Raising a 2-RDM bound without knowing the answer: 6 electrons in 7 orbitals of acetylene beside the methyl cation, 1.90 Å apart

Acetylene beside the methyl cation, stacked in parallel 1.90 Å apart (atoms 1 to 4 are the first one's). Bond lengths in Å: C1–C2 1.19; C2–H4 1.05. We keep 6 electrons in 7 localized RHF/cc-pVDZ orbitals, and freeze the other 16. Filled in the mean field: 1 = σ(C2–H4), 2 = p(C1) + p(C2) − p(C5), 3 = π(C1–C2). Empty: 4 = p(C1) + p(C2) + p(C5), 5 = π*(C1–C2), 6 = π*′(C1–C2), 7 = σ*(C2–H4).

H = Σ h_pq E_pq + ½ Σ (pq|rs)(E_pq E_rs − δ_qr E_ps), where E_pq = a_p†a_q + b_p†b_q, and a and b annihilate up and down electrons. Our bounds are for this finite model, defined by these rounded integrals, with h_pq = h_qp, (pq|rs) = (qp|rs) = (rs|pq) and all others zero. Repulsion integrals under 8 were replaced by their mean field. All energies are in millihartree.
h11 = −3185, h22 = −2862, h33 = −2770, h44 = −1999, h55 = −2450, h66 = −2448, h77 = −2131, h12 = 45, h14 = 18, h16 = −34, h17 = −310, h23 = 1, h24 = −310, h26 = 191, h27 = 15, h35 = 230, h46 = 128, h47 = −28, h67 = −27
(11|11) = 721, (11|22) = 359, (11|33) = 386, (11|44) = 282, (11|55) = 420, (11|66) = 419, (11|77) = 666, (22|22) = 504, (22|33) = 427, (22|44) = 427, (22|55) = 425, (22|66) = 457, (22|77) = 338, (33|33) = 495, (33|44) = 320, (33|55) = 493, (33|66) = 456, (33|77) = 363, (44|44) = 528, (44|55) = 318, (44|66) = 346, (44|77) = 267, (55|55) = 518, (55|66) = 477, (55|77) = 392, (66|66) = 517, (66|77) = 391, (77|77) = 684
(12|12) = 15, (13|13) = 19, (15|15) = 35, (16|16) = 35, (17|17) = 154, (23|23) = 21, (24|24) = 103, (25|25) = 12, (26|26) = 100, (27|27) = 9, (35|35) = 138, (36|36) = 14, (37|37) = 12, (46|46) = 43, (56|56) = 20, (57|57) = 21, (67|67) = 21
(11|12) = −11, (11|14) = −18, (11|17) = 24, (11|24) = 67, (11|26) = −105, (11|27) = −8, (11|35) = −127, (11|46) = −71, (22|16) = 23, (22|17) = 72, (22|24) = 28, (22|67) = 14, (33|17) = 82, (33|24) = 84, (44|16) = 20, (44|17) = 44, (44|24) = −89, (44|67) = 12, (55|17) = 91, (55|24) = 89, (66|17) = 92, (66|24) = 92, (77|12) = −8, (77|14) = −16, (77|17) = −24, (77|24) = 62, (77|26) = −98, (77|35) = −119, (77|46) = −66
(12|14) = 10, (12|16) = −19, (12|26) = 12, (12|27) = 10, (12|35) = 9, (12|67) = −14, (13|15) = −24, (13|37) = 13, (13|57) = −17, (14|16) = −13, (14|26) = 8, (14|35) = 8, (14|67) = −10, (15|23) = 8, (15|37) = −17, (15|57) = 24, (16|27) = −14, (16|47) = −10, (16|67) = 24, (17|24) = 26, (17|26) = −30, (17|35) = −36, (17|46) = −22, (23|34) = 10, (23|56) = 15, (25|36) = 12, (25|45) = 8, (26|27) = 8, (26|35) = 92, (26|46) = 63, (27|67) = −13, (34|56) = 9, (35|46) = 62, (36|45) = 8, (37|57) = −16, (47|67) = −9

We want a good lower bound on the energy E of the lowest singlet, and will compare with a trial state only at the end. The variational 2-RDM (two-electron reduced density matrix) lower bound, or bootstrap, is a semidefinite program. Its unknowns are the one- and two-body moments (expectation values), and it minimizes ⟨H⟩ under conditions that the true state meets. The moments that it finds, the minimizer, need not be those of any state. They can be taken real, and averaged over spin rotations. We start with the sum rules ⟨N⟩ = 6, ⟨E_pq N⟩ = 6⟨E_pq⟩ and ⟨S²⟩ = 0, and with ⟨O†O⟩ ≥ 0 for every O that removes two electrons (the P condition), adds two (Q) or moves one (G). At each step we try further conditions, going on to larger ones, up to a limit, if none gains much. We shortlist them by their results, and from that list keep the cheapest that gains at least two thirds as much as the best.

For orbital 1, say, n1 = E11, m1 = 2 − n1, S1 is its spin, and z1, s1 and d1 project on zero, single and double occupation. Numbers are computed in floating point unless they are called proved. Proved bounds are rounded outwards. Unproved energies and gains can be off by 1 in their last digit, as we round them so that they add up. Working uses the printed numbers, an expectation value given without working uses the unrounded moments, and a 0 may be a small number rounded.

Step 1. P, Q and G give −11421.392. We show a few of the moments, rounded, in units of 10⁻⁴.
moment | meaning | minimizer
m3 | holes in π(C1–C2) | 732
n5 | electrons in π*(C1–C2) | 641
m2 | holes in orbital 2 | 433
m3n5 | holes in π(C1–C2) times electrons in π*(C1–C2) | 1146
m2n6 | holes in orbital 2 times electrons in π*′(C1–C2) | 500
m2n4 | holes in orbital 2 times electrons in orbital 4 | 491
S3·S5 | spin correlation of π(C1–C2) and π*(C1–C2) | −102
S2·S6 | spin correlation of orbital 2 and π*′(C1–C2) | −96
S5·S6 | spin correlation of π*(C1–C2) and π*′(C1–C2) | −70
E53² | a pair from π(C1–C2) to π*(C1–C2) | −2933
E62E53 | electrons from orbital 2 to π*′(C1–C2) and from π(C1–C2) to π*(C1–C2) | −2553
E42² | a pair from orbital 2 to orbital 4 | −2089

Erdahl's T1 condition is ⟨O†O + OO†⟩ ≥ 0 for any sum O of products of three annihilators. The three-body terms cancel. T2 is like T1, but for products of a creator followed by two annihilators. The negative eigenvalues of the whole T1 matrix, over spin orbitals, add up to −2331 in those units, with most weight on products of the orbitals 234 (16%), 157 (10%), 246 (6%) and 135 (5%). Those of T2 add up to −12051, led by 5†24 (3%), 4†26 (3%), 5†34 (3%) and 3†17 (3%).

To find the numbered tests, we scan thousands of simple inequalities at the minimizer, and pick a few that it breaks, favouring short ones with a large estimated gain.

(1) W = 2 S2·S6 − S2·S5 vanishes unless orbital 2 has an unpaired electron. If only orbital 6 has one too, W ≥ −3/2, and if only 5 has, W ≥ −¼. If both have, W is ¼ in the quartet and −¼ ± ½√7 in the doublets. So, rounding down, W ≥ −(13/8) s2.
⟨(13/8) s2 + 2 S2·S6 − S2·S5⟩ = (13/8)(101) + 2(−96) − 53 ≈ −81, which is impossible.

(2) An odd number of electrons in π*′(C1–C2) leaves a net spin. With Y = n6 − 1 and T = 2 S2 + S6, Y + 2Tz is odd, so its square is at least 1, and averaging over rotations gives 3Y² + 4T² ≥ 3.
⟨Y²⟩ = ⟨1 − n6 + 2 d6⟩ = 10000 − 315 + 2(73) = 9831
⟨T²⟩ = ⟨3 s2 + ¾ s6 + 4 S2·S6⟩ = 3(101) + ¾(169) + 4(−96) ≈ 46
⟨3Y² + 4T² − 3⟩ = 3(9831) + 4(46) − 30000 = −323, which is impossible.

Braces limit O to some orbitals. Three sets in braces give the orbitals for each of O's three factors. Doublet or quartet limits O to that spin. We can ask that a few orbitals have a positive reduced density matrix, with only the electron numbers and spins that the other orbitals can complete. Its higher moments are new unknowns, shared with any other condition on those orbitals. A triangle inequality says that the probabilities of an occupation pattern on three spin orbitals and of its opposite have a nonnegative sum.
A condition's cost is its number of Lagrange multipliers: one for an equation or inequality, and r(r + 1)/2 for each spin block with r rows, which makes 3724 for P, Q and G. Its least eigenvalue is that of its matrix at the current minimizer, in the moments' units, with a row for each distinct product of operators. Its gain is the rise in the bound when we add it and solve again. A density matrix has a row for each allowed state. Higher moments are chosen to make the least eigenvalue as large as possible, even where kept conditions share them.
To search for good orbitals for a type of condition, we estimate the gains of many choices, solve with up to three of the most promising, and list the best. Other candidates may just take the orbitals of a numbered test. In all we solve with 17 conditions, and list 9.
condition | cost | least eigenvalue | gain
density matrix of {2,6} | 15 | −3.3 | 0.147
density matrix of {2,4,6} | 105 | −5.3 | 1.642
density matrix of {2,5,6} | 105 | −3.5 | 0.602
doublet T1 on {7}{1,3}{4,5,6,7} | 105 | −51 | 0.584
T1 on {1,2}{4,7}{6,7} | 126 | −35 | 1.032
T2 on {5,6}†{2,4}{3,4} | 126 | −52 | 0.458
(1) for every choice of orbitals | 210 | – | 0.496
quartet T2 on {1,3,5,7} | 300 | −46 | 1.547
all triangle inequalities | 728 | −34 | 0.664
We keep the density matrix of {2,4,6}, and the bound rises to −11419.750.

Step 2. From here on we mostly pick moments that have changed a lot, or that a test below depends on.
moment | meaning | last minimizer | minimizer
m1 | holes in σ(C2–H4) | 239 | 222
n4n6 | electrons in orbital 4 times electrons in π*′(C1–C2) | 188 | 55
S1·S5 | spin correlation of σ(C2–H4) and π*(C1–C2) | 21 | 19
S3·S4 | spin correlation of π(C1–C2) and orbital 4 | −32 | 5
E52² | a pair from orbital 2 to π*(C1–C2) | −146 | −516

The negative eigenvalues of T1 add up to −1729, led by 234 (15%), 157 (13%), 167 (5%) and 156 (5%). Those of T2 add up to −8999, led by 5†24 (3%), 3†17 (3%), 5†35 (3%) and 2†17 (2%).

(3) The spin of π*(C1–C2) can couple to σ(C2–H4) only while that holds one electron, and S1·S5 is −¾ in a singlet and ¼ in a triplet. So S1·S5 ≤ ¼ s1.
⟨¼ s1 − S1·S5⟩ = ¼(12) − 19 = −16, which is impossible.

(4) The spin of σ(C2–H4) can't pair fully with orbitals 2, 3, 4 and 7 at once. They have spin j ≤ 2, and its product with a spin ½ is at least −(j + 1)/2. So S1·(S2 + S3 + S4 + S7) ≥ −(3/2) s1.
⟨(3/2) s1 + S1·S2 + S1·S3 + S1·S4 + S1·S7⟩ = (3/2)(12) + (−8) + (−19) + (−3) + (−6) = −18, which is impossible.

The stability condition is ⟨[O†, [H, O]]⟩ ≥ 0 for every combination O of the E_pq, which keeps N and S and so can't lower the energy.
We solve with 16 conditions, and list 9.
condition | cost | least eigenvalue | gain
(4) alone | 1 | – | 0.115
(3) alone | 1 | – | 0.088
(3) for every choice of orbitals | 42 | – | 0.173
density matrix of {1,3,7} | 105 | −2.3 | 0.277
quartet T2 on {1,3,5,7} | 300 | −37 | 1.551
doublet T1 on {1,3,4}{1,3,7}{5,6,7} | 780 | −51 | 1.198
T1 on {1,3}{3,6,7}{3,4,5,6,7} | 808 | −51 | 1.013
T2 on {1,2,3}†{1,3}{4,5,7} | 837 | −46 | 1.386
stability condition | 1225 | – | 0.000
We keep quartet T2 on {1,3,5,7}, and the bound rises to −11418.199.

Step 3. The unit is now 10⁻⁵.
moment | meaning | last minimizer | minimizer
n7 | electrons in σ*(C2–H4) | 1948 | 1766
z1 | σ(C2–H4) empty | 1050 | 906
m1n5 | holes in σ(C2–H4) times electrons in π*(C1–C2) | 2262 | 1099
S1·S5 | spin correlation of σ(C2–H4) and π*(C1–C2) | 191 | −11
E71E62 | electrons from σ(C2–H4) to σ*(C2–H4) and from orbital 2 to π*′(C1–C2) | 3418 | 3875

The negative eigenvalues of T1 add up to −14111, led by 234 (9%), 235 (7%), 136 (7%) and 167 (5%). Those of T2 add up to −79424, led by 2†16 (3%), 5†24 (2%), 2†17 (2%) and 5†35 (2%).

(5) X = m1 − n7, or 2 less the electrons in σ(C2–H4) and σ*(C2–H4), takes integer values, so X² ≥ X.
⟨X⟩ = ⟨m1 − n7⟩ = 2170 − 1766 = 404
⟨X²⟩ = ⟨m1 + n7 + 2 z1 + 2 d7 − 2 m1n7⟩ = 2170 + 1766 + 2(906) + 2(689) − 2(3415) = 296
⟨½X(X − 1)⟩ = ½(296) − ½(404) = −54, which is impossible.

We solve with 18 conditions, and list 9.
condition | cost | least eigenvalue | gain
density matrix of {1,7} | 15 | −6.7 | 0.033
(5) for every choice of orbitals | 21 | – | 0.033
T1 on {1,6}{1,2,7}{1,4,6} | 259 | −308 | 0.667
quartet T2 on {1,2,6,7} | 300 | −298 | 0.583
doublet T1 on {2,7}{1,2,4,6}{1,4,6,7} | 528 | −334 | 1.194
T2 on {1,2,3}†{1,3}{4,5,7} | 837 | −130 | 0.283
density matrix of {1,2,6,7} | 902 | −13 | 1.785
T2 on {2,5,6}†{2,3,6}{3,5,6} | 1074 | −534 | 0.537
stability condition | 1225 | – | 0.000
We keep doublet T1 on {2,7}{1,2,4,6}{1,4,6,7}, and the bound rises to −11417.005.

Step 4. The unit is now 10⁻⁴.
moment | meaning | last minimizer | minimizer
m2 | holes in orbital 2 | 465 | 451
m1n6 | holes in σ(C2–H4) times electrons in π*′(C1–C2) | 206 | 110
m3n4 | holes in π(C1–C2) times electrons in orbital 4 | 183 | 141
S1·S2 | spin correlation of σ(C2–H4) and orbital 2 | −20 | −3
E51² | a pair from σ(C2–H4) to π*(C1–C2) | −462 | −609

The negative eigenvalues of T1 add up to −940, led by 234 (10%), 235 (8%), 246 (7%) and 136 (6%). Those of T2 add up to −5374, led by 5†24 (3%), 5†35 (3%), 3†24 (3%) and 2†23 (3%).

(6) This tests the amplitude for moving two electrons from orbital 2 and π*(C1–C2) to π(C1–C2) and π*′(C1–C2) with the T2 operators u = E32a4, v = E43a4, w = E56a4 and x = n4a3, writing (u,v) for ⟨u†v + vu†⟩.
(u,u) = ⟨m2 − ½ m2m3 − ½ m2n4 + ½ m3n4 − 2 S2·S3⟩ = 451 − ½(284) − ½(396) + ½(141) − 2(−53) = 287.5
(v,v) = ⟨n4 − d4 − 2 S3·S4⟩ = 205 − 89 − 2(−8) = 132
(w,w) = ⟨n5 − ½ n4n5 + ½ n4n6 − ½ n5n6 − 2 S5·S6⟩ = 640 − ½(168) + ½(44) − ½(190) − 2(−70) = 623
(x,x) = ⟨n4 + 2 d4⟩ = 205 + 2(89) = 383
(u,v) = ⟨E23E43⟩ = −70
(u,w) = ⟨E32E65⟩ = −463
(u,x) = ⟨−½ E23E43⟩ = −½(−70) = 35
(v,w) = ⟨E43E65⟩ = −13
(v,x) = ⟨−½ n4 − d4⟩ = −½(205) − 89 = −191.5
(w,x) = ⟨−½ E43E65⟩ = −½(−13) = 6.5
For O = 3u + 2v + 2w + x, (O,O) = 9(287.5) + 4(132) + 4(623) + 383 + 12(−70) + 12(−463) + 6(35) + 8(−13) + 4(−191.5) + 4(6.5) = −1039.5, which is impossible.

T2′ extends T2 by letting each of its two squares add its own single annihilators, on any of the same orbitals, to O.
We solve with 23 conditions, and list 12.
condition | cost | least eigenvalue | gain
(6) alone | 1 | – | 0.149
T2 on {3,5}†{2,4}{1,2,6} | 308 | −26 | 0.371
all triangle inequalities | 728 | 0 | 0.000
density matrix of {1,2,6,7} | 902 | −0.78 | 0.980
T1 on {2,3}{5,6,7}{1,2,3,4,6} | 1271 | −37 | 0.563
quartet T2 on {1,2,4,6,7} | 1275 | −24 | 0.621
doublet T1 on {2,3}{1,3,4,6}{1,5,6,7} | 1378 | −38 | 0.538
T1 on {1,2,3,4,5,6} | 2695 | −43 | 0.896
T2′ on {1,2,3,4,5,6}†{2,3}{2,4,5} | 3546 | −57 | 0.476
all of T1 | 6958 | −47 | 2.449
quartet T2 on {1,2,3,5,6,7}†{1,3,4,5,6,7}{2,3,4,5,6,7} | 8001 | −41 | 2.223
T2 on {2,3,4,5,6}†{2,4,5,6}{2,3,4,5,6} | 8535 | −63 | 0.873
We keep all of T1, and the bound rises to −11414.556.

Step 5.
moment | meaning | last minimizer | minimizer
m1m2 | holes in σ(C2–H4) times holes in orbital 2 | 173 | 77
S2·S5 | spin correlation of orbital 2 and π*(C1–C2) | 59 | 31
S5·S6 | spin correlation of π*(C1–C2) and π*′(C1–C2) | −70 | −41
E53² | a pair from π(C1–C2) to π*(C1–C2) | −2881 | −2937
E62² | a pair from orbital 2 to π*′(C1–C2) | −1364 | −1405

The negative eigenvalues of T2 add up to −798, led by 5†35 (4%), 7†17 (4%), 6†26 (3%) and 5†36 (3%).

We solve with 10 conditions, and list 7.
condition | cost | least eigenvalue | gain
all triangle inequalities | 728 | 3.3 | 0.000
density matrix of {1,2,6,7} | 902 | −0.21 | 0.201
quartet T2 on {1,2,3,5,7} | 1275 | −3.4 | 0.075
quartet T2 on {1,2,3,5,6,7}†{1,3,4,5,6,7}{2,3,4,5,6,7} | 8001 | −6.9 | 0.591
T2 on {2,3,4,5,6}†{2,3,5,6}{2,3,4,5,6} | 8535 | −11 | 0.134
T2′ on {1,2,3,4,5,6}†{1,2,3,4,5}{1,2,3,4,5,6} | 28848 | −19 | 0.670
T2 on {1,2,3,4,5,6,7}†{1,2,3,6}{4,5,6,7} | 29218 | −9.0 | 0.524
We keep quartet T2 on {1,2,3,5,6,7}†{1,3,4,5,6,7}{2,3,4,5,6,7}, and the bound rises to −11413.965.

We stop here, as the conditions' gains have become small next to their total so far.

How much is still missing? The bound has risen by 7.427, while the sum of T2's negative eigenvalues, in units of 10⁻⁴, has gone from −12051 to −299. But that sum can't see what T2 itself misses, so a small one doesn't mean a small gap. To know, we need an upper bound.
A configuration lists the number of electrons in each orbital. The upper bound comes from a trial state, here the lowest singlet eigenvector, at −11411.968. Its main configurations, with their weights rounded down, are 2220000 94.2%, 2200200 1.9%, 2110110 1.3%, 2022000 0.78%, 0220002 0.57%, 2020020 0.41%. So the gap was 9.424 and is now 1.997, with 79% of it closed.

These five additions cost 15892. Leaving out each addition in turn would lose 0.003, 0.000, 0.000, 0.817 and 0.591. So doublet T1 on {2,7}{1,2,4,6}{1,4,6,7}, for one, could now be dropped. For comparison, P, Q and G would leave 2.689 with all of T1 at a cost of 6958, or 0.277 with all of T2′ at a cost of 74781.

For the conditions that we kept, the Lagrange multipliers write H as a constant plus terms with nonnegative expectation values (a sum-of-squares certificate, too long to print). Rounding them and the trial state, checking in exact arithmetic and rounding the result outwards proves −11413.966 ≤ E ≤ −11411.967.
Evaluating the certificate in the trial state shows where the remaining gap is, rounded so as to add up: 0.114 in P, 0.008 in Q, 0.983 in G, 0.021 in the density matrix of {2,4,6}, 0.392 in all of T1 and 0.479 in quartet T2 on {1,2,3,5,6,7}†{1,3,4,5,6,7}{2,3,4,5,6,7}. The other conditions have under 0.001 each.